Matching powers in a factorization for a sech-type well on the line

(a) A particle on the line has H = −d²/dx² + V with V = (5/2) sech²x − 3 sech⁴x − sech⁶x (ħ²/2m = 1). E₀ is its lowest energy. Choose the factorization so as to cancel as much of V as possible. Does it give E₀ exactly?
(b) As in (a), with V = (9/4) sech²x − 4 sech⁴x − sech⁶x.

Bounds are rounded outwards (lower ones down, upper ones up). Gaps and percentages come from the rounded numbers as printed.

(a) The ground state has no node, so work among even states. Put y = sech²x ∈ (0, 1], so that y′ = −2y tanh x, tanh²x = 1 − y and V = 5y/2 − 3y² − y³.

For real W(x), integrating ‖ψ′ + Wψ‖² by parts gives H = A†A + U, with A = d/dx + W and U = V + W′ − W². As A†A ≥ 0, E₀ ≥ inf U, and a number lies under U if the difference can be written with no negative term. Take W = (b + ay) tanh x, and cancel the coefficients in U of
  y³: a² − 1 = 0, take a = 1
  y²: −a² + 2ab + 3a − 3 = 2b − 1 = 0, so b = 1/2

With W = (1/2 + y) tanh x,
  W′ = 3y² − 3y/2 and W² = 1/4 + 3y/4 − y³
  U = y/4 − 1/4
  U + 1/4 = y/4 ≥ 0
so E₀ ≥ −1/4 = −0.25, though not with equality, as U isn't constant.

It pays to cancel less. For W = (3/10 + 11y/10) tanh x,
  W′ = 33y²/10 − 19y/10 and W² = 9/100 + 57y/100 + 11y²/20 − 121y³/100
  U = −9/100 + 3y/100 − y²/4 + 21y³/100
  U + 3/25 = 3/100 + 3y/100 − y²/4 + 21y³/100 = (y − 3/4)²(29/1600 + 21y/100) + (3/64)(y − 13/20)² ≥ 0
so E₀ ≥ −3/25 = −0.12.

Upper bound. The mean energy of any trial state is at least E₀. The state ψ = (sech x)^a has ⟨yⁿ⁺¹⟩/⟨yⁿ⟩ = 2(a + n)/(2a + 2n + 1), and kinetic energy a²/(2a + 1). So ⟨H⟩ = a²/(2a + 1) + 5a/(2a + 1) − 12a(a + 1)/((2a + 1)(2a + 3)) − 8a(a + 1)(a + 2)/((2a + 1)(2a + 3)(2a + 5)), which has a minimum near a = 0.711, and a = 1 gives E₀ ≤ 1/3 + 5/3 − 8/5 − 16/35 = −2/35 < −0.0571.

A more flexible state does better. Take ψ = (1 + 3y/4)φ with φ = (sech x)^(1/3), so that ψ′/φ = (−1/3 − 7y/4) tanh x. Averaging over the normalized φ², ⟨yⁿ⁺¹⟩/⟨yⁿ⟩ = 2(3n + 1)/(6n + 5), so ⟨y⟩ = 2/5, ⟨y²⟩ = 16/55, ⟨y³⟩ = 224/935, ⟨y⁴⟩ = 896/4301 and ⟨y⁵⟩ = 23296/124729. Then
  norm = ⟨1 + 3y/2 + 9y²/16⟩ = 1 + 3/5 + 9/55 = 97/55
  kinetic = ⟨1/9 + 19y/18 + 91y²/48 − 49y³/16⟩ = 1/9 + 19/45 + 91/165 − 686/935 = 197/561
  potential = ⟨5y/2 + 3y²/4 − 131y³/32 − 51y⁴/16 − 9y⁵/16⟩ = 1 + 12/55 − 917/935 − 168/253 − 13104/124729 = −331566/623645
and E₀ ≤ (197/561 − 331566/623645)/(97/55) < −0.1023.

So −0.1200 ≤ E₀ ≤ −0.1023, a gap of 17% of the binding energy. Numerically (uncertified) E₀ ≈ −0.10345. On the same scale the lower bounds −0.2500 and −0.1200 miss it by 142% and 16%, and the upper bounds −0.0571 and −0.1023 by 45% and 1.1%.

(b) Put y = sech²x ∈ (0, 1], so that y′ = −2y tanh x, tanh²x = 1 − y and V = 9y/4 − 4y² − y³.

Take W = (b + ay) tanh x, and cancel the coefficients in U of
  y³: a² − 1 = 0, take a = 1
  y²: −a² + 2ab + 3a − 4 = 2b − 2 = 0, so b = 1

With W = (1 + y) tanh x,
  W′ = 3y² − y and W² = 1 + y − y² − y³
  U = y/4 − 1
  U + 1 = y/4 ≥ 0
so E₀ ≥ −1, though not with equality, as U isn't constant.

It pays to cancel less. For W = (7/8 + 17y/16) tanh x,
  W′ = 51y²/16 − 5y/4 and W² = 49/64 + 35y/32 − 187y²/256 − 289y³/256
  U = −49/64 − 3y/32 − 21y²/256 + 33y³/256
  U + 5/6 = 13/192 − 3y/32 − 21y²/256 + 33y³/256 = (y − 2/3)²(7/128 + 33y/256) + (9/256)(y − 10/9)² ≥ 0
so E₀ ≥ −5/6 > −0.834.

Upper bound. The state ψ = (sech x)^a has ⟨yⁿ⁺¹⟩/⟨yⁿ⟩ = 2(a + n)/(2a + 2n + 1), and kinetic energy a²/(2a + 1). So ⟨H⟩ = a²/(2a + 1) + 9a/(2(2a + 1)) − 16a(a + 1)/((2a + 1)(2a + 3)) − 8a(a + 1)(a + 2)/((2a + 1)(2a + 3)(2a + 5)), which has a minimum near a = 1.44, and a = 3/2 gives E₀ ≤ 9/16 + 27/16 − 5/2 − 35/64 = −51/64 < −0.796.

So −0.834 ≤ E₀ ≤ −0.796, a gap of 4.7% of the binding energy. Numerically (uncertified) E₀ ≈ −0.8151. On the same scale the lower bounds −1.000 and −0.834 miss it by 23% and 2.3%, and the upper by 2.3%.